A waveguide of width 3 with three bulges

x | 0 | 6 | 12 | 14 | 15 | 17 | 20 | 26 | 29 | 35 | 38
ceiling | 3 | 2 | 2 | 5 | 3 | 4 | 6 | 5 | 3 | 6 | 3
floor | 0 | 0 | 0 | 0 | 0 | 0 | 0 | 0 | 0 | 0 | 0

Two hard walls run straight between these heights, and level beyond them. Bound the eigenvalues λₙ of −∇² below the continuum.

Bounds are rounded outwards (lower ones down, upper ones up), and all levels with the potential V are rounded down. Gaps and percentages come from the printed numbers, and those over 300% keep two significant digits.

The continuum's edge is π²/9 = 1.096623. A cross-section of width w costs at least V = π²/w², so the lowest level of −f″ + Vf is a lower bound. Trial states f(x) times the local transverse ground state instead see W = V + (π²(a² + ab + b²)/3 + (a − b)²/4)/w², where a and b are the floor's and ceiling's slopes. So every level of −f″ + Wf is an upper bound (Born–Huang).

x | w | a, b | Ww²
0 to 6 | 3 to 2 | 0, −1/6 | 109π²/108 + 1/144 = 9.968
6 to 12 | 2 | 0, 0 | π² = 9.870
12 to 14 | 2 to 5 | 0, 3/2 | 7π²/4 + 9/16 = 17.83
14 to 15 | 5 to 3 | 0, −2 | 7π²/3 + 1 = 24.03
15 to 17 | 3 to 4 | 0, 1/2 | 13π²/12 + 1/16 = 10.75
17 to 20 | 4 to 6 | 0, 2/3 | 31π²/27 + 1/9 = 11.44
20 to 26 | 6 to 5 | 0, −1/6 | 109π²/108 + 1/144 = 9.968
26 to 29 | 5 to 3 | 0, −2/3 | 31π²/27 + 1/9 = 11.44
29 to 35 | 3 to 6 | 0, 1/2 | 13π²/12 + 1/16 = 10.75
35 to 38 | 6 to 3 | 0, −1 | 4π²/3 + 1/4 = 13.41

At the energy edge − κ², the solution that decays on the left starts with f′/f = κ. By Sturm, a level lies lower exactly if f has a node or ends with f′/f < −κ. In unit steps, integrate with each step's least V at κ = 0.86, and with its largest W at κ = 0.81. The integration carries unrounded values.

to x | w there | least V | f′/f | largest W | f′/f
1 | 17/6 | 1.097 | 0.860 | 1.242 | 0.880
2 | 8/3 | 1.229 | 0.922 | 1.402 | 0.966
3 | 5/2 | 1.388 | 1.003 | 1.595 | 1.061
4 | 7/3 | 1.579 | 1.094 | 1.831 | 1.167
5 | 13/6 | 1.813 | 1.196 | 2.123 | 1.287
6 | 2 | 2.102 | 1.312 | 2.492 | 1.424
7 | 2 | 2.467 | 1.445 | 2.467 | 1.424
8 | 2 | 2.467 | 1.452 | 2.467 | 1.424
9 | 2 | 2.467 | 1.453 | 2.467 | 1.424
10 | 2 | 2.467 | 1.453 | 2.467 | 1.424
11 | 2 | 2.467 | 1.453 | 2.467 | 1.424
12 | 2 | 2.467 | 1.453 | 2.467 | 1.424
13 | 7/2 | 0.806 | 0.813 | 4.459 | 1.992
14 | 5 | 0.395 | 0.472 | 1.456 | 1.100
15 | 3 | 0.395 | 0.347 | 2.670 | 1.470
16 | 7/2 | 0.806 | 0.567 | 1.195 | 0.951
17 | 4 | 0.617 | 0.530 | 0.878 | 0.728
18 | 14/3 | 0.453 | 0.412 | 0.715 | 0.588
19 | 16/3 | 0.347 | 0.284 | 0.525 | 0.426
20 | 6 | 0.274 | 0.154 | 0.402 | 0.271
21 | 35/6 | 0.274 | 0.059 | 0.293 | 0.090
22 | 17/3 | 0.290 | −0.009 | 0.310 | −0.042
23 | 11/2 | 0.307 | −0.060 | 0.330 | −0.165
24 | 16/3 | 0.326 | −0.097 | 0.350 | −0.310
25 | 31/6 | 0.347 | −0.118 | 0.373 | −0.555
26 | 5 | 0.370 | −0.120 | 0.399 | −1.369
27 | 13/3 | 0.395 | −0.093 | 0.609 | node
28 | 11/3 | 0.526 | 0.073 | 0.851 | –
29 | 3 | 0.734 | 0.384 | 1.271 | –
30 | 7/2 | 0.806 | 0.581 | 1.195 | –
31 | 4 | 0.617 | 0.534 | 0.878 | –
32 | 9/2 | 0.487 | 0.436 | 0.672 | –
33 | 5 | 0.395 | 0.331 | 0.531 | –
34 | 11/2 | 0.326 | 0.225 | 0.430 | –
35 | 6 | 0.274 | 0.113 | 0.356 | –
36 | 5 | 0.274 | 0.025 | 0.536 | –
37 | 4 | 0.395 | 0.061 | 0.838 | –
38 | 3 | 0.617 | 0.284 | 1.490 | –

The first ends above −0.86 with no node, so no level is below 0.3570. The second has a node, so λ₁ ≤ 0.4406. These and finer steps give these levels, where with V only the first is a bound:

step | levels with V | with W
1 | 0.3692, 0.4466, 0.5439, 0.7036, 0.7775, 0.8874, 1.0723 | 0.4260, 0.6290, 0.6794, 0.9752, 1.0726
1/4 | 0.3832, 0.4804, 0.5769, 0.7770, 0.8468, 0.9652 | 0.4093, 0.5736, 0.6416, 0.9084, 0.9916
1/32 | 0.3875, 0.4918, 0.5868, 0.7983, 0.8681, 0.9975 | 0.4049, 0.5599, 0.6316, 0.8891, 0.9706

Cutting off a lead 1.5 widths down with a Robin wall of coefficient κ leaves a tail that costs at least its threshold minus κ². So λₙ is at least the smaller of that and the cut region's n-th level, which finite elements bound by Lehmann–Goerisch. The same functions, with tails that decay at the rate κ, give upper bounds. Binding is the edge minus the upper bound.

n | κ | lower | upper | binding/edge | gap/binding
1 | 0.8343 | 0.400391 | 0.400392 | 63.5% | 0.00014%
2 | 0.7485 | 0.536229 | 0.536231 | 51.1% | 0.00036%
3 | 0.6903 | 0.619967 | 0.619968 | 43.5% | 0.00021%
4 | 0.4932 | 0.853290 | 0.853306 | 22.2% | 0.0066%
5 | 0.4084 | 0.929756 | 0.929764 | 15.2% | 0.0048%
6 | 0.09643 | 1.087286 | 1.087310 | 0.85% | 0.26%

Neumann cuts at x = 0 and 38 leave level 7 at or above 1.216, so exactly six levels lie below the edge. Of the binding energies of the first six, in steps of 1/32, V gives 102%, 108%, 107%, 123%, 137% and 1100%, and W gives 99%, 96%, 98%, 85%, 76% and nothing.